Ten spins with all-to-all anisotropic exchange: bounds from sums of squares

Ten spins ½ in a fully symmetric state have ferromagnetic couplings along x and antiferromagnetic ones along y, in a field (0, 0, 20). On the 11 states of S = 5, with [S_x, S_y] = iS_z,
H = −S_x² + S_y² − 20 S_z.
Bound the lowest eigenvalue E.

Bounds are rounded outwards (lower ones down, upper ones up). Gaps and percentages come from the printed numbers, unless stated otherwise.

A coherent state along the unit vector n has ⟨S_x²⟩ = 22.5 n_x² + 2.5, so ⟨H⟩ = −22.5 n_x² + 22.5 n_y² − 100 n_z. At n = (0, 0, 1), E ≤ −100.00. At the unrounded minimum the curvatures of ⟨H⟩/S are 11.00 and 29.00, so harmonic fluctuations would lower its −100.000 by (√29.00 − √11.00)²/4, to −101.070 (uncertified). With m the projection on the unrounded best n, the states m = 4 and 3 lie 20.0 and 40.0 above m = 5, and |⟨5|H|3⟩| ≈ 6.71. Mixing m ≥ 3 gives E ≤ −101.095, m ≥ 1 gives E ≤ −101.151 and m ≥ −3 gives E ≤ −101.152.

Berezin–Lieb. H is an integral over coherent-state projectors, which resolve the identity, of a function found by S_x → 6 n_x and S_x² → 6·6.5 n_x² − 3. So E is at least that function's minimum on the sphere. The function is −39 n_x² + 39 n_y² − 120 n_z. Adding 60.06 (n² − 1) and completing squares, E ≥ −60.06 − 60²/60.06 ≥ −120.01.

Real squares. Adding 1.8 times the Casimir S_x² + S_y² + S_z² = 30 gives H + 54 = 0.8 S_x² + 2.8 S_y² + 1.8 S_z² − 20 S_z. Completing each square, E ≥ −54 − 10²/1.8 ≥ −109.56. Equality would need the sharp values S_x = 0, S_y = 0 and S_z ≈ 5.56, against ΔS_x ΔS_y ≥ |⟨S_z⟩|/2 ≈ 2.78.

Complex squares are positive too, and bring in the commutators:
A = 0.87 S_x + 1.58 iS_y, A†A = 0.7569 S_x² + 2.4964 S_y² − 1.3746 S_z,
B = 1.87 S_z − 9.21, B†B = 3.4969 S_z² − 34.4454 S_z + 84.8241.
With 1.87 times the Casimir,
H + 56.1 = 0.87 S_x² + 2.87 S_y² + 1.87 S_z² − 20 S_z = A†A/0.87 + B†B/1.87 + r S_y² − 9.21²/1.87,
where r = 2.87 − 1.58²/0.87 ≈ 0.00057 > 0. So E ≥ −56.1 − 9.21²/1.87 ≥ −101.47.

Diagonalization gives E ≤ −101.15284, which is about 1.15 below the best coherent state's −100.000. Gaps are shares of that 1.15. The ground state's unrounded moments give ⟨A†A/0.87⟩ ≈ 0.075, ⟨B†B/1.87⟩ ≈ 0.23 and ⟨r S_y²⟩ ≈ 0.00090. The harmonic estimate is too high by 7.2%. The best sums of squares of polynomials of degree d in the spin give these bounds, beside the (uncertified) moments of their dual solutions. Each row has its own certificate, which isn't printed, so d = 1 can beat the rounded squares above.
d | operators | E ≥ | gap | ⟨S_x²⟩ | ⟨S_y²⟩ | ⟨S_z²⟩ | ⟨S_z⟩ | time
1 | 4 | −101.45960 | 27% | 4.46 | 1.36 | 24.18 | 4.92 | 20 ms
2 | 9 | −101.15286 | 0.0017% | 3.92 | 1.56 | 24.52 | 4.94 | 60 ms
exact | – | −101.15285 | – | 3.92 | 1.56 | 24.52 | 4.94 | –

For other spins, with the linear terms multiplied by S/5, the energy, that scale and each method's gap are below. The row S = 5 uses the figures above, and the others unrounded ones.
S | E ≤ | scale | Berezin–Lieb | real squares | d = 1 | d = 2
5/2 | −25.49 | 0.499 | 1905% | 819% | 58% | ≤0.01%
5 | −101.15 | 1.15 | 1640% | 731% | 27% | 0.0017%
10 | −402.48 | 2.48 | 1512% | 687% | 13% | ≤0.01%
20 | −1605.15 | 5.16 | 1452% | 666% | 6.3% | ≤0.01%